Gap of a frustration-free condensate with 2 modes

N bosons with annihilators a, b have the Hamiltonian H/N, where H = 2B₁†B₁ + B₂†B₂ and
B₁ = 2a² − ab
B₂ = 2ab − b²
Bound the least nonzero level Δ as N → ∞.

All bounds are rounded outwards (lower ones down, upper ones up). The percentage width comes from the printed bounds.

H is a sum of positive terms hᵢⱼ, one for each pair of particles. On monomials in the creation operators it acts by differentiation, and is an integer matrix. Two particles: H = [[16,−4,0], [−8,6,−4], [0,−2,2]] on a²,ab,b². So a pair term has norm at most 18.634.

Upper bounds. A condensate φ on which every B vanishes has zero energy. Move one boson to an eigenvector of the weighted sum of ∇B∇Bᵀ/|φ|². That state is an eigenstate of H/N up to an error of order 1/√N, so each nonzero eigenvalue x is at least Δ. For example, by amplitudes a:b,
1:2 has [[24,−12], [−12,6]]/5, x(x − 6) = 0, so Δ ≤ 6.

Lower bounds. H² sums products of pair terms that coincide (≥ 0), share one particle (T) or are disjoint (R ≥ 0). If T + tR ≥ κH for n particles and some fixed t, averaging over the n-subsets of N particles gives T + tR(n − 3)/(N − 3) ≥ κH(N − 2)/(n − 2). For large N the left side is at most H², so Δ ≥ κ/(n − 2). For n = 3, κ is the least generalized eigenvalue away from the zero mode. On the class of connected states on which H acts:
a³,a²b,ab²,b³: H = [[48,−8,0,0], [−24,28,−12,0], [0,−12,14,−12], [0,0,−4,6]], T = [[1632,−432,80,0], [−1296,680,−296,96], [240,−296,224,−144], [0,32,−48,48]], 3κ³ − 174κ² + 2568κ − 9280 = 0, κ = 5.415
So Δ ≥ 5.41.
For n = 4, t = 1, κ is the least generalized eigenvalue away from the zero mode. On the class of connected states on which H acts:
a⁴,a³b,a²b²,ab³,b⁴: H = [[96,−12,0,0,0], [−48,66,−20,0,0], [0,−30,42,−24,0], [0,0,−16,24,−24], [0,0,0,−6,12]], T + R = [[8064,−1680,224,0,0], [−6720,4440,−1776,432,0], [1344,−2664,2144,−1224,480], [0,432,−816,840,−672], [0,0,80,−168,216]], 5κ⁴ − 942κ³ + 56964κ² − 1261200κ + 8169728 = 0, κ = 11.03
So Δ ≥ 5.51.

Lower bounds on Δ as n grows. Knabe's version uses only the n-particle gap ε and the pair term's norm, and the other columns are κ/(n − 2):
n | largest matrix | gap ε of H ≥ | Knabe (ε − 18.634)/(n − 2) | t = 0 | t = 1 | t = 100 | seconds
3 | 4 | 11.1 | none | 5.41 | 5.41 | 5.41 | 0.01
4 | 5 | 16.96 | none | 5.41 | 5.51 | 5.973 | 0.01
5 | 6 | 22.89 | 1.41 | 5.41 | 5.58 | 5.986 | 0.01
7 | 8 | 34.81 | 3.2352 | 5.41 | 5.68 | 5.9932 | 0.01
10 | 11 | 52.76 | 4.26 | 5.41 | 5.76 | 5.9961 | 0.02
15 | 16 | 82.72 | 4.92 | 5.41 | 5.83 | 5.9977 | 0.02
25 | 26 | 142.6 | 5.38 | 5.41 | 5.89 | 5.9987 | 0.02

So 5.9987 ≤ Δ ≤ 6, a width of 0.022% of the upper bound. A worst state (uncertified) at n = 25, t = 100 has mean composition 22:78%, against 20:80% for the best condensate above.